Two qubits with ZZ coupling, and two modes with bond and transverse coupling

With Pauli matrices X, Y, Z and untruncated oscillators a and b, in units of a's quantum,
H = 0.25(Z₁ + Z₂) + Z₁Z₂ + a†a + 1.5b†b + 0.4Z₁Z₂(a + a†) + 0.5(X₁ + X₂)(b + b†).
Bound the ground energy E from below, by sums of squares and by constraints on the ground state's moments.

Bounds are rounded outwards (lower ones down, upper ones up). Gaps and percentages come from the printed numbers, unless stated otherwise.

H is real and commutes with Z₁Z₂(−1)^(b†b) and the relabelling (2 → 1, 1 → 2). A Ritz state with up to 8 quanta gives E ≤ −1.44669979, which is S ≈ 0.447 below the uncoupled level at −1.000. Dropping the squares A†A with A = 0.4Z₁Z₂ + a and 1.5A†A with A = (1/3)(X₁ + X₂) + b leaves −37/75 + 0.25(Z₁ + Z₂) − (1/3)X₁X₂ + Z₁Z₂, so E ≥ −1.8267, a gap of 0.85 S.

Any other squares A†A may be dropped too, if what remains acts on the qubits alone. Letting A combine a, a†, b, b† and qubit operators of the same symmetry gives −1.5236, closing 80% of that gap. Further terms in A, the best pair first, with the runners-up in brackets:
Z₁Z₂b and Z₁Z₂b†: −1.4912, 88% closed (in their place, the pair with Y₁Y₂b would reach about −1.4917 and that with X₁X₂b −1.5231).

Pruned and rounded, such a certificate is H = R + Σ Qᵢⱼvᵢ†vⱼ, with Q positive semidefinite and given by its lower triangle:
v = (Z₁Z₂, a),
Q = [0.161; 0.4, 1].
v = (X₁ + X₂, i(Y₁Z₂ + Z₁Y₂), b, b†, Z₁Z₂b, Z₁Z₂b†),
Q = [0.151; −0.128, 0.151; 0.19, −0.06, 0.71; 0.06, −0.06, 0, 0.04; −0.06, 0.19, 0.039, 0, 0.71; −0.06, 0.06, 0, −0.039, 0, 0.04].
Expanding reproduces H's terms with oscillators, here up to adjoints and relabelling:
X₁b: 0.19 + 0.06 + 0.19 + 0.06 = 0.5
Z₁Z₂a: 0.4
a†a: 1
b†b: 0.71 + 0.04 + 0.71 + 0.04 = 1.5
iY₁Z₂b: 0.06 − 0.06 + 0.06 − 0.06 = 0
Z₁Z₂b†b: 2·0.039 − 2·0.039 = 0
What remains is R = −0.845 + 0.25(Z₁ + Z₂) − 0.604X₁X₂ + 0.512Y₁Y₂ + 0.566Z₁Z₂, whose lowest eigenvalue gives E ≥ −1.503. This short version closes 85% of the first gap.

Allowing every A that is linear in the oscillators is the same as minimizing ⟨H⟩ over moments of degree 2 with all ⟨A†A⟩ ≥ 0, and gives −1.4499. An eigenstate also has ⟨[H, O]⟩ = 0, which that optimum violates. Of the most violated cases, these four gain most, with shares from unrounded bounds:
[H, X₁b] = −0.5 − 0.5X₁X₂ − 1.5X₁b + 0.5iY₁b + 2iY₁Z₂b + 0.8i(Y₁Z₂ab + Y₁Z₂a†b) has the mean 0.019. Imposed alone, it closes 4.1% of what is left.
[H, iY₁Z₂b] = 0.5(Y₁Y₂ − Z₁Z₂) + 2X₁b + 0.5X₁Z₂b − 1.5iY₁Z₂b + 0.8(X₁ab + X₁a†b) + Y₁Y₂b² + Y₁Y₂b†b − Z₁Z₂b² − Z₁Z₂b†b has the mean 0.017. Imposed alone, it closes under 1% of what is left.
[H, Z₁Z₂a] = −0.4 − Z₁Z₂a − i(Y₁Z₂ab + Y₁Z₂b†a + Z₁Y₂ab + Z₁Y₂b†a) has the mean 0.0026. Imposed alone, it closes under 1% of what is left.
[H, Y₁Y₂a] = 0.4X₁X₂ − 0.5i(X₁Y₂a + Y₁X₂a) − Y₁Y₂a + i(Y₁Z₂ab + Y₁Z₂b†a + Z₁Y₂ab + Z₁Y₂b†a) has the mean −0.0024. Imposed alone, it closes under 1% of what is left.
A ground state has ⟨O†[H, O]⟩ ≥ 0 as well, since O cannot lower its energy. The cases that limit the fourth moments are
O = a²: ⟨0.8Z₁Z₂a†²a + 2a†²a²⟩ ≤ 0.
O = ab: ⟨0.5(X₁a†b†a + X₂a†b†a) + 0.4Z₁Z₂a†b†b + 2.5a†b†ab⟩ ≤ 0.
O = b²: ⟨X₁b†²b + X₂b†²b + 3b†²b²⟩ ≤ 0.

In the table O runs over the products whose commutator fits the degree, and ⟨Oᵢ†[H, Oⱼ]⟩ is a positive matrix.
constraints | moments | lower bound | gap/S | time
degree 2: squares | 44 | −1.4499 | 0.0072 | 20 ms
and [H, O] | 44 | −1.4482 | 0.0034 | 20 ms
and O†[H, O] | 44 | −1.4482 | 0.0034 | 50 ms
degree 4: squares alone | 189 | −1.4499 | 0.0072 | 0.1 s
and O†[H, O] for O = a², ab, b² | 189 | −1.446729 | 6.5e-5 | 0.1 s
and [H, O] | 189 | −1.446711 | 2.5e-5 | 0.2 s
and O†[H, O] | 189 | −1.44669989* | 2.2e-7 | 0.5 s
*Proved, but the solver was too inaccurate to tell whether these constraints give more.
Squares of degree 4 alone gain nothing, as their quartic terms cannot cancel. The solver's residuals are bounded with the ground state's ‖aᵏψ‖ ≤ 0.4ᵏ and ‖bᵏψ‖ ≤ (2/3)ᵏ, which follow from taking those powers for O. Maximizing ⟨H⟩ under the last row's constraints gives E ≤ −1.4466997 with no trial state.

With ⟨H⟩ held below the Ritz bound, the sixth row encloses these moments of the equal mixture of ground states:
moment | first row's optimum (uncertified) | proved
⟨Z₁⟩ | −0.020 | [−0.0193, −0.0192]
⟨Z₁Z₂⟩ | −0.835 | [−0.8400, −0.8399]
⟨X₁b⟩ | −0.335 | [−0.3246, −0.3245]
⟨Z₁Z₂a⟩ | −0.306 | [−0.3073, −0.3072]
⟨a²⟩ | 0.122 | [0.1229, 0.1230]
⟨a†a⟩ | 0.115 | [0.1153, 0.1155]
⟨b†b⟩ | 0.130 | [0.1216, 0.1217]